Partition function of an Ising spin glass on a prism over a 9-gon

Spins σ = ±1 on sites a to r have H = −ΣJσσ′ over 27 bonds.
J = 1: ab, ai, bk, dm, hi, ir
J = −1: cd, de, fg, fo, gh, gp, jk, kl, pq
J = 2: bc, en, hq, jr, no, qr
J = −2: aj, cl, ef, lm, mn, op
Bound ln Z at kT = 2.

Bounds are rounded outwards (lower ones down, upper ones up), and the gaps between them come from the printed numbers.

As a trial state, keep only the tree ab, aj, bc, bk, cl, de, ef, en, gp, hi, hq, jr, lm, mn, no, op, qr. Correlations multiply along it, with t₁ = tanh(1/2) = 0.4621 and t₂ = tanh(1) = 0.7616, so the other bonds' J⟨σσ⟩ are: ai via jrqh, −t₁t₂⁴; cd via lmne, −t₁t₂⁴; dm via en, t₁t₂²; fg via enop, t₁t₂⁴; fo via en, t₂³; gh via ponmlcbajrq, −t₁²t₂¹⁰; ir via hq, t₁t₂²; jk via ab, t₁²t₂; kl via bc, t₁t₂²; pq via onmlcbajr, t₁t₂⁹. Gibbs–Bogoliubov adds (t₁²t₂ + 3t₁t₂² + t₂³ − t₁t₂⁴ + t₁t₂⁹ − t₁²t₂¹⁰)/T to 18 ln 2 + 5 ln cosh(1/2) + 12 ln cosh(1), so ln Z ≥ 18.922. Retuning the tree's correlations gives 19.264, with bk moving most, to 0.82.

If a random tree contains each bond with probability ρ, then H is the mean of tree models with couplings J/ρ, and convexity bounds ln Z from above. With the two trees
ab, aj, bc, cd, ef, fg, gh, hi, hq, ir, jr, kl, lm, mn, no, op, pq
ai, aj, bc, bk, cl, de, dm, ef, en, fo, gp, hq, jk, jr, lm, op, qr
equally likely, ln Z ≤ 18 ln 2 + (29/2) ln cosh(1) + (5/2) ln cosh(2) ≤ 22.079. Weighting all spanning trees by Π|J| makes ρ = |J| times the effective resistance: it runs from about 0.46 on fo to about 0.77 on op. The unrounded values give 22.005.

Any n sites can hold Σρ ≤ n − 1, and within that limit the best ρ evens out |J|/ρ. Taking the densest part each time, and then contracting it, gives the bonds among e, f, n, o, with Σ|J| = 7 for three tree bonds; then the rest, with Σ|J| = 32 for 14 tree bonds. So ln Z ≤ 18 ln 2 + 3 ln cosh(7/6) + 14 ln cosh(8/7) ≤ 21.827, whatever the signs.

Splitting Z by the relative signs of some spins merges them into one, which feels the sum of their fields. Each line bounds one branch's ln Z with its own best ρ, after any constant ΣJσσ′/T among the merged spins.
a = r: field b + 2i + 2q; 17 ln 2 + 6 ln cosh(7/6) + 8 ln cosh(9/8) + ln cosh(1) + ln cosh(1/2) ≤ 19.9904
a = −r: field b − 4j − 2q; 17 ln 2 + ln cosh(2) + 3 ln cosh(7/6) + 11 ln cosh(25/22) + ln cosh(1/2) ≤ 20.8809
a = r = h: field b − g + 3i + 4q; 16 ln 2 + ln cosh(2) + ln cosh(3/2) + 3 ln cosh(7/6) + 8 ln cosh(9/8) + ln cosh(1) + ln cosh(1/2) ≤ 19.7794
a = r = −h: field b + g + i; 16 ln 2 + 3 ln cosh(7/6) + 4 ln cosh(9/8) + 5 ln cosh(1) + 3 ln cosh(1/2) ≤ 17.4461
a = −r = h: field b − g + i − 4j; 16 ln 2 + ln cosh(2) + 3 ln cosh(7/6) + 4 ln cosh(9/8) + 5 ln cosh(11/10) + 2 ln cosh(1/2) ≤ 19.0418
a = −r = −h: field b + g − i − 4j − 4q; 16 ln 2 + 2 ln cosh(2) + 12 ln cosh(7/6) + ln cosh(1/2) ≤ 20.6534
The table sums Z over these branches and those of further splits, giving each its own retuned tree for the lower bound. The spins are picked greedily for the upper bound, in an untimed search. Gaps are relative to ln Z − 18 ln 2, which by enumeration is 7.245.
spins merged | ln Z ≥ | ln Z ≤ | gap | time
ar | 19.375 | 21.225 | 26% | 0.3 s
arh | 19.328 | 21.159 | 25% | 0.4 s
arhp | 19.404 | 20.880 | 20% | 0.6 s
arhpn | 19.511 | 20.843 | 18% | 1 s
arhpnf | 19.533 | 20.721 | 16% | 2 s
arhpnfd | 19.577 | 20.692 | 15% | 3 s
arhpnfdl | 19.691 | 20.162 | 6.5% | 6 s

Of nine rings of 4 bonds, airj, cdml and ghqp are frustrated. Enumeration gives the levels −33 (×2), −31 (×12), −29 (×28), −27 (×66), … and ln Z = 19.722. Bethe's choice ρ = 1 gives 19.484, which the bounds already show to be too low. At other temperatures, without branching, ln Z is bounded as follows.
T | tree ≥ | exact | reweighted ≤
8 | 12.89 | 12.97 | 13.17
4 | 14.15 | 14.42 | 15.14
1 | 34.30 | 34.48 | 39.87
1/2 | 66.78 | 66.80 | 78.70